Ising model on the honeycomb lattice, with J₁, J₃ and J₄

The infinite honeycomb lattice consists of the integer points (x, y) with x − y not divisible by 3, with metric R² = x² + xy + y². Each site has a spin σ = ±1, and H = Σ J σᵢσⱼ, counting each pair once, with couplings labelled by symmetry class.

class | R² | example | pairs per site
1 | 1 | (1,0) to (0,1) | 3/2
3 | 4 | (−1,0) to (1,0) | 3/2
4 | 7 | (−2,0) to (0,1) | 3

Bound the ground-state energy per site, E₀, for (J₁, J₃, J₄) = (−3, −1, 1), (−10, 2, 1), (2, −1, −1) and (−5, −2, 5).

With spatial averages C = ⟨σᵢσⱼ⟩, the energy per site is E = (3/2)J₁C₁ + (3/2)J₃C₃ + 3J₄C₄. An inequality that holds in every state of a small cluster can be averaged over all the cluster's symmetry images. That makes it a linear constraint on these moments in any configuration, periodic or not. Below, a, b, c, … are the values on a cluster's sites, in order, and brackets give the classes of their pairs. Each step adds a constraint that the last optimum violates, and minimizes E again. The steps were picked from a wider search, with the final certificate known.

For (−3, −1, 1), E = −(9/2)C₁ − (3/2)C₃ + 3C₄. Term by term, E ≥ −9 at the moments (C₁, C₃, C₄) = (1, 1, −1).
On the parallelogram a (2,0), b (1,0), c (0,1), d (−1,1) [ab, bc, cd in class 1; da in 4], one of a = b, b = c, c = d, d ≠ a must fail. Their failure rates obey 3(1 − C₁)/2 + (1 + C₄)/2 ≥ 1, or L₁ = 2 − 3C₁ + C₄ ≥ 0. It was −2 at the last optimum; now linear programming gives E ≥ −6 at (1/3, 1, −1).
On the 4-site cluster a (1,0), b (2,0), c (3,1), d (0,2) [ab in 1; ad, bc in a further class 2, with R² = 3; bd in 3; ac, cd in 4], ⟨(a−b+c+d)²⟩ = 4 − 2C₁ − 2C₃ + 4C₄, so L₂ = 2 − C₁ − C₃ + 2C₄ ≥ 0. It was −4/3; now E ≥ −24/5 at (3/5, 1, −1/5).
On a (0,2), b (2,0), c (1,0), d (−1,0) [bc in 1; ab, cd in 3; da in 4], one of a = b, b = c, c = d, d ≠ a must fail. Their failure rates obey 2(1 − C₃)/2 + (1 − C₁)/2 + (1 + C₄)/2 ≥ 1, or L₃ = 2 − C₁ − 2C₃ + C₄ ≥ 0. It was −4/5; now E ≥ −9/2 at (1/2, 1/2, −1/2).
On a (1,0), b (2,0), c (−1,1), d (0,2), e (1,2) [ab, de in 1; ac, ad, be, cd in 2; ae, bd in 3; bc, ce in 4], ⟨(b+c+e−a−d)²⟩ = 5 − 4C₁ − 4C₃ + 4C₄ ≥ 1, as the sum is odd, so L₄ = 1 − C₁ − C₃ + C₄ ≥ 0. It was −1/2; now E ≥ −4 at (1/3, −1/3, −1).
On a (1,−1), b (1,0), c (2,0), d (−1,1), e (0,2) [ab, bc in 1; ac, bd, be, de in 2; ad, ce in 3; ae, cd in 4], ⟨(a−b+c+d+e)²⟩ = 5 − 4C₁ + 4C₃ + 4C₄ ≥ 1, so L₅ = 1 − C₁ + C₃ + C₄ ≥ 0. It was −2/3; now E ≥ −15/4 at (1/2, 0, −1/2).
On a (0,−1), b (1,−1), c (−1,0), d (1,0), e (2,0), f (−1,1), g (0,1), k (0,2), add these lines, whose means follow the arrows:
  −(bd + de + fg + gk) − 2(ab + ac + cf) → −10C₁
  2ek → 2C₃
  2(ae + bk + ck + ef) → 8C₄
  2(af + bc) − (bg + df + dk + eg) → 0, in class 2
Over 2⁸ states the least sum is −8, so L₆ = 4 − 5C₁ + C₃ + 4C₄ ≥ 0. It was −1/2; now E ≥ −11/3 at (5/9, 1/9, −1/3).
The certificate is E + 11/3 = (2/3)L₁ + (5/3)L₄ + (1/6)L₆, in which no term is negative. From above, a search of periodic cells suggests σ = −1 only where x + y ≡ 0, 1, 2 mod 6 (12-site cell). Per cell 4 of 18, 8 of 18 and 24 of 36 pairs are antiparallel, which matches the optimum, so E₀ = −11/3.
Relative to the ordering energy (a uniformly random configuration’s energy minus this one’s), 11/3, the gap went 145%, 64%, 31%, 23%, 9.1%, 2.3%, 0, and dropping one constraint reopens it to 15% (L₁), 23% (L₄) or 2.3% (L₆). For general couplings the multipliers are (−5J₁ − J₃ − 12J₄)/6 on L₁, (J₁ − 7J₃ + 6J₄)/6 on L₄ and (J₁ + 2J₃ + 6J₄)/6 on L₆. Varying J₄ alone, the proof holds for 5/6 ≤ J₄ ≤ 4/3. Below 5/6 the structure is beaten by σ = +1 everywhere, with moments (1, 1, 1).

For (−10, 2, 1), E = −15C₁ + 3C₃ + 3C₄. With L₁ to L₆, E ≥ −15 at (1, −1, 1).
On a (0,2), b (0,1), c (1,0), d (2,0) [ab, bc, cd in 1; da in 3], one of a = b, b = c, c = d, d ≠ a must fail. Their failure rates obey 3(1 − C₁)/2 + (1 + C₃)/2 ≥ 1, or L₇ = 2 − 3C₁ + C₃ ≥ 0. It was −2; now E ≥ −51/5 at (3/5, −1/5, −1/5).
On a (1,−1), b (−1,0), c (1,0), d (2,0), e (−1,1), f (−2,2), g (0,2), k (1,2), add:
  −(be + ef) − 2gk − 5cd − 6ac → −15C₁
  2(ck + dg) + ae + bc → 6C₃
  2ag + cf → 3C₄
  5ad + bf − (ab + ce) − 2(cg + dk) → 0, in class 2
  fk − ak → 0, in a further class 5, with R² = 9
Over 2⁸ states the least sum is −10, so L₈ = 10 − 15C₁ + 6C₃ + 3C₄ ≥ 0. It was −4/5; now E ≥ −10 at (2/3, 0, 0).
The certificate is E + 10 = (9/4)L₁ + (3/2)L₇ + (1/4)L₈. Take σ = −1 only where x − y ≡ 1, 2, 4, 5 mod 12 (8-site cell). Per cell 2 of 12, 6 of 12 and 12 of 24 pairs are antiparallel, which matches the optimum, so E₀ = −10.
Relative to the ordering energy, 10, the gap went 50%, 2.0%, 0, and dropping one constraint reopens it to 6.0% (L₁), 10% (L₇) or 2.0% (L₈). The simpler choice of σ = +1 everywhere has moments (1, 1, 1), so the certificate's nonzero term is L₈ = 4, and it lies (1/4)·4 = 1 above the lower bound.

For (2, −1, −1), E = 3C₁ − (3/2)C₃ − 3C₄. With L₁ to L₈, E ≥ −15/2 at (−1, 1, 1).
On a (0,−1), b (1,0), c (2,0), d (0,1) [bc, bd in 1; ab, cd in 2; ad in 3; ac in 4], ⟨(b+c+d−a)²⟩ = 4 + 4C₁ − 2C₃ − 2C₄, so L₉ = 2 + 2C₁ − C₃ − C₄ ≥ 0. It was −2; now E ≥ −9/2 at (−1, −1, 1).
On a (1,0), b (0,−2), c (−1,1), d (2,0) [da in 1; ab, bc, cd in 4], one of a = b, b = c, c = d, d ≠ a must fail. Their failure rates obey 3(1 − C₄)/2 + (1 + C₁)/2 ≥ 1, or L₁₀ = 2 + C₁ − 3C₄ ≥ 0. It was −2; now E ≥ −39/10 at (−1/5, 1, 3/5).
On a (1,0), b (−1,0), c (0,2), d (2,0) [da in 1; ab, cd in 3; bc in 4], one of a = b, b = c, c = d, d ≠ a must fail. Their failure rates obey 2(1 − C₃)/2 + (1 − C₄)/2 + (1 + C₁)/2 ≥ 1, or L₁₁ = 2 + C₁ − 2C₃ − C₄ ≥ 0. It was −4/5; now E ≥ −15/4 at (−1/2, 1/2, 1/2).
On the sites of L₅, ⟨(a+b+c−d−e)²⟩ = 5 + 4C₁ − 4C₃ − 4C₄ ≥ 1, so L₁₂ = 1 + C₁ − C₃ − C₄ ≥ 0. It was −1/2; now E ≥ −7/2 at (−1, −1/3, 1/3).
On the sites of L₄, ⟨(a+b−c+d+e)²⟩ = 5 + 4C₁ + 4C₃ − 4C₄ ≥ 1, so L₁₃ = 1 + C₁ + C₃ − C₄ ≥ 0. It was −2/3; now E ≥ −3 at (−1, 0, 0).
On a (1,0), b (0,1), c (2,1), d (3,1), e (0,2) [ab, be, cd in 1; ac, ae, ce in 2; bc in 3; ad, de in 4; bd in 5], ⟨(a+b−c−d+e)²⟩ = 5 + 6C₁ − 2C₃ − 4C₄ − 2C₂ − 2C₅ ≥ 1, so 2 + 3C₁ − C₃ − 2C₄ − C₂ − C₅ ≥ 0. On a (1,−1), b (−1,0), c (1,0), d (2,0), e (0,2) [ac, cd in 1; ab, ad, ce in 2; bc, de in 3; ae, be in 4; bd in 5], ⟨(a+b+c+d−e)²⟩ = 5 + 4C₁ − 4C₄ + 2C₂ + 2C₅ ≥ 1, so 2 + 2C₁ − 2C₄ + C₂ + C₅ ≥ 0. Adding these two cancels C₂ and C₅ and leaves L₁₄ = 4 + 5C₁ − C₃ − 4C₄ ≥ 0. It was −1; now E ≥ −17/6 at (−1/3, 1/9, 5/9).
The certificate is E + 17/6 = (1/6)L₁₀ + (7/6)L₁₂ + (1/3)L₁₄. Take σ = −1 only where x − y ≡ 1, 5 mod 9 (6-site cell). Per cell 6 of 9, 4 of 9 and 4 of 18 pairs are antiparallel, which matches the optimum, so E₀ = −17/6.
Relative to the ordering energy, 17/6, the gap went 165%, 59%, 38%, 32%, 24%, 5.9%, 0, and dropping one constraint reopens it to 5.9% (L₁₀), 16% (L₁₂) or 5.9% (L₁₄). As C₁ = −1/3 − (1/3)L₁₀ − (1/3)L₁₂ + (1/3)L₁₄, any configuration within ε of E₀ has −1/3 − 2ε ≤ C₁ ≤ −1/3 + ε.

For (−5, −2, 5), E = −(15/2)C₁ − 3C₃ + 15C₄. With L₁ to L₁₄, E ≥ −15 at (0, 0, −1).
On a (1,0), b (2,0), c (−1,1), d (0,−2) [ab in 1; bc, cd, da in 4], one of a = b, b ≠ c, c ≠ d, d ≠ a must fail. Their failure rates obey (1 − C₁)/2 + 3(1 + C₄)/2 ≥ 1, or L₁₅ = 2 − C₁ + 3C₄ ≥ 0. It was −1; now E ≥ −291/26 at (5/13, 1/13, −7/13).
On (0,1), (3,1), (0,4) [all pairs in class 5], (a+b+c)² ≥ 1 gives 1 + 3C₅ ≥ 0. On (1,−1), (−2,0), (0,2) [ab, ac in 4; bc in a further class 6, with R² = 12], (a+b+c)² ≥ 1 gives 1 + 2C₄ + C₆ ≥ 0. On a (−1,0), b (2,0), c (−1,1), d (0,2), e (1,2) [ac, de in 1; be, cd in 2; bd in 3; ad, bc, ce in 4; ab in 5; ae in 6], ⟨(b+c+e−a−d)²⟩ = 5 − 4C₁ − 2C₃ + 6C₄ − 2C₅ − 2C₆ ≥ 1, so 2 − 2C₁ − C₃ + 3C₄ − C₅ − C₆ ≥ 0. Adding these three with weights 1, 3 and 3 cancels C₅ and C₆ and leaves L₁₆ = 10 − 6C₁ − 3C₃ + 15C₄ ≥ 0. It was −8/13; now E ≥ −405/38 at (25/57, 5/57, −9/19).
On a cluster of 10 sites, optimized weights (not listed), checked on all 2¹⁰ states, give L₁₇ = 42 − 38C₁ − 11C₃ + 55C₄ ≥ 0. It was −32/19; now E ≥ −21/2 at (1/3, 1/6, −1/2).
The certificate is E + 21/2 = (21/32)L₁₆ + (3/32)L₁₇. Take σ = −1 only where x − y ≡ 1, 2, 4 mod 9 (6-site cell). Per cell 3 of 9, 5 of 9 and 14 of 18 pairs are antiparallel, and the moments are (1/3, −1/9, −5/9), so E₀ = −21/2.
Relative to the ordering energy, 21/2, the gap went 43%, 6.6%, 1.5%, 0, and dropping one constraint reopens it to 5.4% (L₁₆) or 1.5% (L₁₇). The simpler choice of σ = −1 only where x + y ≡ 0 mod 2 (4-site cell) has moments (−1/3, 1, −1/3), so the certificate's nonzero terms are L₁₆ = 4 and L₁₇ = 76/3, and it lies (21/32)·4 + (3/32)·(76/3) = 5 above the lower bound.

The searches whose results were kept took 0.3 s, with candidate clusters and inequalities already listed.